Two strictly correlated electrons in a Gaussian dot with an exponential core

In the continuous plane, two electrons have a density ρ that is the sum of a part ∝ exp(−2r), holding 1.2, and a part ∝ exp(−r²/4), holding 0.8. Pairs at distance d repel with w = 1/d. V is the least mean repulsion of any plan, a joint distribution of the two positions with density ρ.

Bounds on the repulsion are rounded outwards (lower ones down, upper ones up). Gaps come from the printed numbers.

The distance is at most r₁ + r₂, with equality on opposite sides of the centre. Its mean is therefore at most ∫rρ ≈ 1.2·1 + 0.8·1.772 ≈ 2.618, and as w is falling and convex, V ≥ w(∫rρ) ≥ 0.381. Placing the second electron at −r₁ gives V ≤ ∫ρ/(4r) ≤ 0.778. Convexity also makes it best to match small radii with large ones, since swapping partners brings two distances closer together whenever one pair has both larger radii. With N(r) the mean number within r, the optimal plan has N(r₁) = t and N(r₂) = 2 − t, for t uniform in (0, 1). The two radii meet at r = 1.12.

To bound its energy, cut t into K equal slices. Since w is convex, a pair's mean repulsion in a slice is at least w at its mean distance (Jensen), and at most the chord of w there, drawn across all distances that the positions' ranges allow (w at the least, if they are unbounded). For K = 5, with the chords from unrounded radii:
t | inner radius | outer radius | mean distance | repulsion ≥ | ≤
0 to 0.2 | 0 to 0.338 | 2.56 to ∞ | 0.2138 + 3.186 | 0.294 | 0.392
0.2 to 0.4 | 0.338 to 0.532 | 2.01 to 2.56 | 0.437 + 2.26 | 0.370 | 0.378
0.4 to 0.6 | 0.532 to 0.717 | 1.64 to 2.01 | 0.624 + 1.82 | 0.409 | 0.415
0.6 to 0.8 | 0.717 to 0.909 | 1.36 to 1.64 | 0.8117 + 1.495 | 0.433 | 0.439
0.8 to 1 | 0.909 to 1.12 | 1.12 to 1.36 | 1.012 + 1.235 | 0.445 | 0.450

Averaging over the slices, with the last upper bound standing for V in gap/V:
K | V ≥ | V ≤ | gap/V | time
1 | 0.381 | 0.895 | 131% | <0.01 s
2 | 0.387 | 0.509 | 31% | <0.01 s
5 | 0.3902 | 0.4148 | 6.3% | <0.01 s
20 | 0.39166 | 0.39429 | 0.67% | 0.04 s
100 | 0.391811 | 0.392079 | 0.068% | 0.1 s
500 | 0.391826 | 0.391861 | 0.0089% | 0.6 s

The dual certificate is the Kantorovich potential u, with u′(r) = w′(r + f), where f is the partner's radius, and u(∞) = 0. Then u(r₁) + u(r₂) − w(d) is greatest on the plan, where it equals 0.771, so V = ∫ρu − 0.771. Uncertified values:
r | N(r) | f | w(r + f) | u(r) | u(f)
0.065 | 0.010 | 4.29 | 0.230 | 0.769 | 0.232
0.15 | 0.049 | 3.47 | 0.276 | 0.763 | 0.284
0.28 | 0.146 | 2.78 | 0.327 | 0.751 | 0.347
0.44 | 0.302 | 2.24 | 0.373 | 0.731 | 0.413
0.58 | 0.452 | 1.90 | 0.403 | 0.710 | 0.464
0.72 | 0.604 | 1.64 | 0.424 | 0.686 | 0.509
0.86 | 0.751 | 1.423 | 0.438 | 0.660 | 0.549
1 | 0.890 | 1.246 | 0.445 | 0.633 | 0.584
1.2 | 1.072 | 1.04 | 0.446 | 0.593 | 0.625
1.5 | 1.305 | 0.806 | 0.434 | 0.534 | 0.670
2 | 1.596 | 0.536 | 0.394 | 0.448 | 0.717
2.8 | 1.858 | 0.275 | 0.325 | 0.345 | 0.752